Exactly solvable pieces for the spin-5/2 Heisenberg model on a bond-depleted body-centred cubic lattice, J = (1, 1/3)

Spins 5/2 sit on an infinite body-centred cubic lattice with 1/5 of its bonds removed. Its 3D cell has five sites (A, B1 to B4), and B2(1,0,0) is B2 shifted by (1,0,0) cells. Each cell's 16 bonds form two symmetry classes:
class 1, J₁ = 1: B1–B2, B1–B2(1,0,0), B1–B3, B1–B3(−1,0,0), B2–B4, B2–B4(−1,0,0), B3–B4, B3–B4(1,0,0) (making one-dimensional strands)
class 2, J₂ = 1/3: A–B1(0,0,−1), A–B1(−1,0,−1), A–B2, A–B2(1,0,0), A–B3(0,−1,−1), A–B3(−1,−1,−1), A–B4(0,−1,0), A–B4(1,−1,0) (making one-dimensional strands)
H = Σ J Sᵢ·Sⱼ counts each bond once, with ħ = 1. Bound the ground-state energy per site, e.

Decimal bounds are rounded outwards (lower ones down, upper ones up). Gaps and percentages come from the printed numbers.

Let cₖ be the mean of ⟨S·S⟩ over class k. The classes have 8/5 and 8/5 bonds per site, so e = (8/5)c₁ + (8/15)c₂. An operator inequality on a small piece, averaged over its symmetry copies, constrains c₁ and c₂ in any state. Minimizing e under such constraints gives a lower bound. A piece's sites are numbered as listed, and a sum of spins shares its letter with its quantum number.

Single bonds allow −35/4 ≤ c₁, c₂ ≤ 25/4, so e ≥ −56/3, with the optimum c = (−35/4, −35/4).

Stars.
(a) On the four-arm star {B1, B2, B3, B2(1,0,0), B3(−1,0,0)}, K = S₂+S₃+S₄+S₅ and T = S₁+K give S₁·K = (1/2)T(T+1) − (1/2)K(K+1) − 35/8, with minimum −55/2 at (K, T) = (10, 15/2) (next −25 at (9, 13/2), then −45/2 at (8, 11/2)). Its four bonds of class 1 give 4c₁ ≥ −55/2, which the last optimum's −35 violates.
(b) On the six-arm star {B1, B2, B3, A(0,0,1), B2(1,0,0), B3(−1,0,0), A(1,0,1)}, K = S₂+…+S₇ and T = S₁+K give S₁·K = (1/2)T(T+1) − (1/2)K(K+1) − 35/8, with minimum −40 at (K, T) = (15, 25/2) (next −75/2 at (14, 23/2), then −35 at (13, 21/2)). Its bonds 1–2, 1–3, 1–5, 1–6 (class 1) and 1–4, 1–7 (class 2) give 4c₁ + 2c₂ ≥ −40, which the last optimum's −105/2 violates.
By (a) and (b), e = (2/15)(4c₁) + (4/15)(4c₁ + 2c₂) ≥ −11/3 − 32/3 = −43/3, now at c = (−55/8, −25/4).

Complete multipartite pieces.
(c) On the complete bipartite graph of 2 + 4 sites {A, A(1,0,0), B1(0,0,−1), B2(1,0,0), B3(0,−1,−1), B4(1,−1,0)}, K = S₁+S₂, L = S₃+S₄+S₅+S₆ and T = K+L give K·L = (1/2)T(T+1) − (1/2)L(L+1) − (1/2)K(K+1), with minimum −55 at (K, L, T) = (5, 10, 5) (next −50 at (5, 9, 4)). Its eight bonds of class 2 give 8c₂ ≥ −55, which the last optimum's −50 satisfies.
They gain nothing, as c = (−55/8, −25/4) still satisfies all 4 inequalities kept for these pieces. The others aren't listed here.

Trial states give upper bounds.
Put B2 and B3 down and A, B1 and B4 up, reversing with each step along the second or third axis. Then 8 of 8 and 8 of 8 bonds are antiparallel, so c = (−25/4, −25/4) and e ≤ −40/3 < −13.3333.
On each antiparallel bond of class 1, with i up and j down, now apply exp(−2iθ SˣᵢSʸⱼ), and write s = sin θ, u = cos θ. These gates commute, and a partner of spin S shortens a site's mean spin by u^(2S). Summing 2S over a site's partners gives m = 0 (A) and 20 (B1, B2, B3, B4). With g = uᵐ⁻¹, a gated bond's ⟨S·S⟩ is multiplied by gᵢgⱼ + s(gᵢ + gⱼ), and any other's by u^(2S) for each partner that its ends don't share:
  c₁ = −(25/4)u³⁸ − (25/2)su¹⁹
  c₂ = −(25/4)u²⁰
At s = 0.04, c ≈ (−6.5552, −6.1507) and e ≤ −13.7686.

Each row keeps the pieces above it, except in the last column. Gaps run from the exact fractions above to the −13.7686 of the gated state, relative to its magnitude.
pieces added | inequalities kept for these pieces (the strongest for each left side) | e ≥ | gap | e ≥ from these and single bonds
single bonds | 4 | −18.6667 | 36% | −18.6667
stars | 6 | −14.3334 | 4.1% | −14.3334
complete multipartite pieces | 4 | −14.3334 | 4.1% | −14.6667
The last column also rests on:
  8c₁ ≥ −55, from equal weights on the complete bipartite graph of 2 + 4 sites {B1, B4, B2, B3, B2(1,0,0), B3(−1,0,0)}
  for complete multipartite pieces, e = (1/15)(8c₂) + (1/5)(8c₁) ≥ −11/3 − 11 = −44/3
Of the inequalities kept in all rows together, six aren't printed above, as no bound in the table needs them.

So −14.3334 ≤ e ≤ −13.7686. The gated state leaves slack 1.2792 in (a) and 1.4778 in (b). Multiplied by 2/15 and 4/15, that is 30% and 70% of the gap of 0.5648. With e ≤ −13.7686, single bonds and the lettered inequalities force −6.875 ≤ c₁ ≤ −6.313; −6.875 ≤ c₂ ≤ −5.191. Separable pairs have c₁ ≥ −25/4, so there are entangled bonds in class 1.

Varying J₂ alone also uses:
  8c₂ ≥ −105/2, from equal weights on the eight-arm star {A, B2, B1(0,0,−1), B2(1,0,0), B4(0,−1,0), B1(−1,0,−1), B3(0,−1,−1), B4(1,−1,0), B3(−1,−1,−1)}
The bound is then a broken line:
J₂ | optimal c | e ≥
0 to 1/2 | (−55/8, −25/4) | −11 − 10J₂
1/2 to 2 | (−215/32, −105/16) | −43/4 − (21/2)J₂